An infinite trigonal-prismatic (1H) layer of BaI₂, with a cell of 9.4 bohr and model ions

The sheet has two axes of 9.4 bohr at 120°, and each cell holds Ba at (0, 0, 0) and I at (1/3, 2/3, 4), (1/3, 2/3, −4), given as two fractions of those axes and a height z in bohr. The atoms are clamped model ions, with Z = 2, r_c = 2.25 for Ba, and Z = 7, r_c = 1 for I. They repel as point charges, and attract an electron by −Z[erf(2r/r_c + 2) + erf(2r/r_c − 2)]/2r. Electrons, N = 16 per cell, move in all of three-dimensional space with kinetic energy p²/2 and repulsion 1/r (atomic units). Bound the ground-state energy per cell, e, in the limit of large periodic supercells.

Bounds are rounded outwards (lower ones down, upper ones up). Gaps and percentages come from the printed numbers.

From below. Replace the repulsion by erf(r/s)/r with s = 1.7, which is smaller and has a positive Fourier transform. Its energy then lies above its tangent at any reference charge (Onsager). Neutralize each ion by Gaussian clouds ∝ exp(−r²/w²), with the charges Ba 2 (w = 4.7); I 7 (w = 1.9). The electrons become independent, and a cloud of charge q adds q erf(r/√(w² + s²))/r to its ion's potential, which makes it short-ranged:

r | 0.5 | 1 | 2 | 3 | 5
Ba | 0.40 | 0.33 | 0.052 | −0.15 | −0.063
I | 2.0 | −0.55 | −0.93 | −0.22 | −0.0078

The constants per cell are −N/(s√π) = −5.310 for the electrons' self-energy, −17.718 for the clouds', and 1.016 from the leftover repulsions Σqq′ erfc(d/√(w² + w′² + s²))/d between sites at distance d. They come from these pairs, at unrounded d:

pair | d | number per cell | energy
Ba–I | 6.742 | 6 | 0.929
I–I | 8.000 | 1 | 0.002
Ba–Ba | 9.400 | 3 | 0.067
Ba–I | 11.57 | 6 | 0.016
others | – | – | 0.002

Neumann walls can only lower the levels, so cut space at a centred slab of thickness 19. Outside it the potential exceeds −0.0048, so nothing there lies below the Fermi level, −0.236. Each screened ion's potential is negative from the walls on, so adding its mirror images lowers the potential inside and makes it periodic. Those bands are certified with 2772 cosine and plane waves, where a Schur complement for the others costs 0.014, and on 81 k-points, where concavity in k costs 0.020. With both allowances they sum to at least −5.422, and the occupied ones, with all but the farthest waves' part of that complement, are:

band | parity | near k = 0 | sampled range | electrons | energy
1 | even in z | −0.596 | −0.596 to −0.593 | 2 | −1.188
2 | odd in z | −0.591 | −0.591 to −0.588 | 2 | −1.179
3 | even in z | −0.271 | −0.271 to −0.265 | 2 | −0.535
4 | even in z | −0.245 | −0.265 to −0.245 | 2 | −0.522
5 | even in z | −0.245 | −0.262 to −0.245 | 2 | −0.502
6 | odd in z | −0.240 | −0.261 to −0.240 | 2 | −0.510
7 | odd in z | −0.240 | −0.255 to −0.240 | 2 | −0.491
8 | odd in z | −0.240 | −0.240 to −0.236 | 2 | −0.475
The energies total −5.402. Concavity, the farthest waves and rounding take off another 0.020.

From above. Take Bloch orbitals that vanish on the walls (2633 waves, periodic parts frozen around each of 25 k-points). Confining the electric field to the slab can only raise its energy (Thomson), which bounds the electrostatics by an Ewald sum over mirror images, whose cores only repel. The freezing damps exchange at separation r by no more than a factor 1 − (r/22)², and what lies beyond is negative and dropped.

trial state | kinetic | ions and Hartree ≤ | exchange ≤ | e ≤ | time
unpolarized | 6.707 | −25.546 | −4.453 | −23.29 | 69 s

The lower bound depends on the clouds as follows, each with its own s. The sums list the three constants in the order above, and gaps are relative to the trial state's exchange energy.

clouds | s | constants + bands | e ≥ | gap to −23.29, over 4.453 | time
points (w = 0) | 2.6 | −3.472 − 22.134 + 0.003 − 4.826 | −30.43 | 160% | 15 s
Ba 2 (w = 4.7); I 7 (w = 1.9) | 1.7 | −5.310 − 17.718 + 1.016 − 5.422 | −27.44 | 93% | 22 s

At fixed clouds, s trades two losses, measured here in the best trial state: the dropped repulsion erfc(r/s)/r, mirror images included, and the energy of the density's fluctuations about its mean.

s | dropped repulsion | fluctuations | constants + bands | e ≥
0.77 | 0.408 | 7.63 | −11.723 − 20.118 + 0.856 − 1.149 | −32.14
1.2 | 0.979 | 3.80 | −7.523 − 19.123 + 0.914 − 2.559 | −28.30
1.7 | 1.91 | 2.04 | −5.310 − 17.718 + 1.016 − 5.422 | −27.44
2.1 | 2.79 | 1.35 | −4.299 − 16.537 + 1.129 − 8.192 | −27.90
2.5 | 3.75 | 0.943 | −3.611 − 15.383 + 1.272 − 11.078 | −28.80

The walls can also be moved in. The spreads are the electrons' uncertified rms z.

slab | potential outside ≥ | e ≥ (Neumann) | spread | e ≤ (Dirichlet) | spread
15 | −0.12 | −27.57 | 4.17 | −23.13 | 4.02
17 | −0.025 | −27.45 | 4.11 | −23.26 | 4.08
19 | −0.0048 | −27.44 | 4.09 | −23.29 | 4.11

So −27.44 ≤ e ≤ −23.29, a gap of 0.259 per electron. Per cell it is 93% of the trial exchange energy and 18% of the upper bound's size. Narrowing the slab to 15 costs 0.13 below and 0.16 above. At s = 1.7 the two losses make up 46.0% and 49.2% of the gap, and the band sum's allowances 0.8%, which leaves 4.0% for the rest.